An electron in a nanocrystal of cubic symmetry with 30 facets

In nm, the crystal is cut out by x ≤ 5 and 3x + y + z ≤ 19, with their images under every permutation and sign change of x, y and z. Bound the lowest eigenvalue λ of the continuum −∇² with hard walls, and the confinement energy 38.1λ/m meV for an effective mass of m = 0.067 electron masses.

Bounds are rounded outwards (lower ones down, upper ones up). Gaps, percentages and energies in meV come from the printed bounds.

facet | copies | corners | area | distance from (0, 0, 0) | copies×area/distance
x = 5 | 6 | (5, 0, −4), (5, 4, 0), (5, 0, 4), (5, −4, 0) | 32 | 5 | 192/5
3x + y + z = 19 | 24 | (5, 4, 0), (19/4, 19/4, 0), (19/5, 19/5, 19/5), (19/4, 0, 19/4), (5, 0, 4) | 67√11/20 | 19√11/11 | 4422/95

The volume is 320 + 2546/5 = 4146/5, and a ball of that volume has a lower level (Faber–Krahn), so λ ≥ 0.2905. A trial state that is constant on scaled copies of the surface gives λ ≤ π²Σ(area/distance)/(3×volume) ≈ π²×84.947/(3×829.20), at most 0.3371.

The section at height z or −z has the area S = 99 − 2z − z² for 0 ≤ z ≤ 19/5, −262 + 188z − 26z² for 19/5 ≤ z ≤ 4, −722/3 + 532z/3 − 74z²/3 for 4 ≤ z ≤ 19/4 and 722 − 228z + 18z² for 19/4 ≤ z ≤ 5. By Faber–Krahn in the plane it costs at least V = (2.4048255…)²π/S, so the lowest level of −f″ + Vf is a lower bound. With each slab's least V, integrate −f″ + Vf = 0.293f downwards from f(5) = 0:

down to z | largest S | V ≥ | −f′/f
4.75 | 45.13 | 0.402 | 4.01
4.5 | 57.83 | 0.314 | 2.01
4.25 | 67.46 | 0.269 | 1.33
4 | 74.00 | 0.245 | 0.990
3.75 | 77.44 | 0.234 | 0.781
3.5 | 79.75 | 0.227 | 0.640
3.25 | 81.94 | 0.221 | 0.536
3 | 84.00 | 0.216 | 0.455
2.75 | 85.94 | 0.211 | 0.390
2.5 | 87.75 | 0.207 | 0.336
2.25 | 89.44 | 0.203 | 0.289
2 | 91.00 | 0.199 | 0.248
1.75 | 92.44 | 0.196 | 0.210
1.5 | 93.75 | 0.193 | 0.176
1.25 | 94.94 | 0.191 | 0.144
1 | 96.00 | 0.189 | 0.114
0.75 | 96.94 | 0.187 | 0.085
0.5 | 97.75 | 0.185 | 0.057
0.25 | 98.44 | 0.184 | 0.029
0 | 99.00 | 0.183 | 0.0014

With no node and f still growing at the middle, λ ≥ 0.293. Among states even under x → −x, y → −y and z → −z, Liu's Crouzeix–Raviart bound (10335 faces) puts the first two levels above 0.292 and 0.937. Given the second, Lehmann–Goerisch turns each Ritz upper bound into a lower one, here with polynomials on 90 tetrahedra:

degree | functions | lower | upper | gap/upper | time
2 | 136 | 0.3061 | 0.3091 | 0.97% | 20 ms
3 | 438 | 0.30702 | 0.30725 | 0.075% | 30 ms
4 | 1016 | 0.307092 | 0.307149 | 0.019% | 80 ms
6 | 3360 | 0.3071137 | 0.3071228 | 0.0030% | 0.5 s

With 0.3071137 ≤ λ ≤ 0.3071228, the energy is 174.642 to 174.648 meV, of which Faber–Krahn proves 95% and the slices 95%. The lowest level that is odd under x → −x lies in [0.62105, 0.62125], by the same method, so it is 178.51 to 178.64 meV higher.